Temple's inequality for two electrons on a graph of six sites and nine bonds

The bonds ⟨ij⟩ are 1–2, 1–3, 1–4, 2–3, 2–4, 3–4, 4–5, 4–6, 5–6. An up and a down electron hop with amplitude −t, and have energy U on the same site and V on bonded sites. Enclose the lowest eigenvalue E₀ for
  (a) t = 1; U = 6; V = 1
  (b) t = 1 on 4–5, 4–6, 5–6 and 2 elsewhere; U = 12; V = −4

Bounds on energies and overlaps are rounded outwards (lower ones down, upper ones up). Percentages come from the rounded numbers as printed.

(a) Let ψ depend on the particles' sites, in the order named. No off-diagonal element is positive, so by Perron–Frobenius some ground state is nonnegative and has every symmetry. Up to the site permutations (1 2 3), (1 2) and (5 6), and exchanging the electrons, the amplitudes (with their weights) are ψ₁ on [1,1] (3), ψ₂ on [1,2] (6), ψ₃ on [1,4] (6), ψ₄ on [1,5] (12), ψ₅ on [4,4] (1), ψ₆ on [4,5] (4), ψ₇ on [5,5] (2), ψ₈ on [5,6] (2). The weight w counts the configurations that share an amplitude. H is symmetric for the squared norm Σ wψ², and ⟨H⟩ = Σ wψ(Hψ)/Σ wψ². On the amplitudes, H acts as
  (Hψ)₁ = 6ψ₁ − 4ψ₂ − 2ψ₃
  (Hψ)₂ = −2ψ₁ − ψ₂ − 2ψ₃
  (Hψ)₃ = −ψ₁ − 2ψ₂ − ψ₃ − 2ψ₄ − ψ₅
  (Hψ)₄ = −ψ₃ − 3ψ₄ − ψ₆
  (Hψ)₅ = −6ψ₃ + 6ψ₅ − 4ψ₆
  (Hψ)₆ = −3ψ₄ − ψ₅ − ψ₇ − ψ₈
  (Hψ)₇ = −2ψ₆ + 6ψ₇ − 2ψ₈
  (Hψ)₈ = −2ψ₆ − 2ψ₇ + ψ₈

Delete row and column 3. What is left maps (1, 1, 4, 2, 5, 2, 3) to (2, −3, −17, −8, −19, −4, −11), so none of its levels is below the smallest entry-by-entry ratio of the second vector to the first (Barta). By interlacing, the second level of these equations is at least β = −17/4. Then ⟨(H − E₀)(H − β)⟩ ≥ 0 gives E₀ ≥ ⟨H⟩ − σ²/(β − ⟨H⟩), for a state of variance σ² with ⟨H⟩ < β (Temple), while E₀ ≤ ⟨H⟩.

ψ = (2, 3, 4, 3, 3, 3, 1, 1) has Hψ = (−8, −15, −21, −16, −18, −14, −2, −7), and
  ⟨ψ|ψ⟩ = 12 + 54 + 96 + 108 + 9 + 36 + 2 + 2 = 319
  ⟨ψ|Hψ⟩ = −48 − 270 − 504 − 576 − 54 − 168 − 4 − 14 = −1638
  ⟨Hψ|Hψ⟩ = 192 + 1350 + 2646 + 3072 + 324 + 784 + 8 + 98 = 8474
So ⟨H⟩ = −1638/319 ≤ −5.1347 and σ² = 8474/319 − (1638/319)² ≈ 0.1981. In terms of the three sums, Temple's bound is (β⟨ψ|Hψ⟩ − ⟨Hψ|Hψ⟩)/(β⟨ψ|ψ⟩ − ⟨ψ|Hψ⟩), so E₀ ≥ [−(17/4)·(−1638) − 8474]/[−(17/4)·319 + 1638] = −6050/1129 ≥ −5.3588.

ψ = (5, 8, 12, 9, 9, 8, 2, 3) has Hψ = (−26, −42, −60, −47, −50, −41, −10, −17), and
  ⟨ψ|ψ⟩ = 75 + 384 + 864 + 972 + 81 + 256 + 8 + 18 = 2658
  ⟨ψ|Hψ⟩ = −390 − 2016 − 4320 − 5076 − 450 − 1312 − 40 − 102 = −13706
  ⟨Hψ|Hψ⟩ = 2028 + 10584 + 21600 + 26508 + 2500 + 6724 + 200 + 578 = 70722
So ⟨H⟩ = −13706/2658 = −6853/1329 ≤ −5.1565 and σ² = 70722/2658 − (13706/2658)² ≈ 0.0176. Then E₀ ≥ [−(17/4)·(−13706) − 70722]/[−(17/4)·2658 + 13706] ≥ −5.1760. This state's squared overlap with the ground state is at least (β − ⟨H⟩)/(β − E₀) (Eckart), and so by the lower bound at least 0.978.

Hence −5.1760 ≤ E₀ ≤ −5.1565, a gap of 0.38% of the trial energy's depth below the best unsymmetrized configuration (at 0). Numerically (uncertified) E₀ ≈ −5.1590, so the lower bound has 87% of the slack.

(b) Now
  (Hψ)₁ = 12ψ₁ − 8ψ₂ − 4ψ₃
  (Hψ)₂ = −4ψ₁ − 8ψ₂ − 4ψ₃
  (Hψ)₃ = −2ψ₁ − 4ψ₂ − 8ψ₃ − 2ψ₄ − 2ψ₅
  (Hψ)₄ = −ψ₃ − 5ψ₄ − 2ψ₆
  (Hψ)₅ = −12ψ₃ + 12ψ₅ − 4ψ₆
  (Hψ)₆ = −6ψ₄ − ψ₅ − 5ψ₆ − ψ₇ − ψ₈
  (Hψ)₇ = −2ψ₆ + 12ψ₇ − 2ψ₈
  (Hψ)₈ = −2ψ₆ − 2ψ₇ − 4ψ₈

Delete row and column 3. What is left maps (2, 5, 2, 1, 4, 1, 2) to (−16, −48, −18, −4, −36, 0, −18), so β = −48/5.

ψ = (2, 4, 4, 1, 2, 1, 0, 0) has Hψ = (−24, −56, −58, −11, −28, −13, −2, −2), and
  ⟨ψ|ψ⟩ = 12 + 96 + 96 + 12 + 4 + 4 = 224
  ⟨ψ|Hψ⟩ = −144 − 1344 − 1392 − 132 − 56 − 52 = −3120
  ⟨Hψ|Hψ⟩ = 1728 + 18816 + 20184 + 1452 + 784 + 676 + 8 + 8 = 43656
So ⟨H⟩ = −3120/224 = −195/14 ≤ −13.9285 and σ² = 43656/224 − (3120/224)² ≈ 0.8878. Then E₀ ≥ [−(48/5)·(−3120) − 43656]/[−(48/5)·224 + 3120] = −2855/202 ≥ −14.1337.

ψ = (6, 13, 14, 2, 7, 2, 0, 0) has Hψ = (−88, −184, −194, −28, −92, −29, −4, −4), and
  ⟨ψ|ψ⟩ = 108 + 1014 + 1176 + 48 + 49 + 16 = 2411
  ⟨ψ|Hψ⟩ = −1584 − 14352 − 16296 − 672 − 644 − 232 = −33780
  ⟨Hψ|Hψ⟩ = 23232 + 203136 + 225816 + 9408 + 8464 + 3364 + 32 + 32 = 473484
So ⟨H⟩ = −33780/2411 ≤ −14.0107 and σ² = 473484/2411 − (33780/2411)² ≈ 0.0828. Then E₀ ≥ [−(48/5)·(−33780) − 473484]/[−(48/5)·2411 + 33780] ≥ −14.0296. This state's squared overlap with the ground state is at least 0.995.

Hence −14.0296 ≤ E₀ ≤ −14.0107, a gap of 0.19% of the trial energy's depth below the best unsymmetrized configuration (at −4). Numerically E₀ ≈ −14.0175, so the lower bound has 64% of the slack.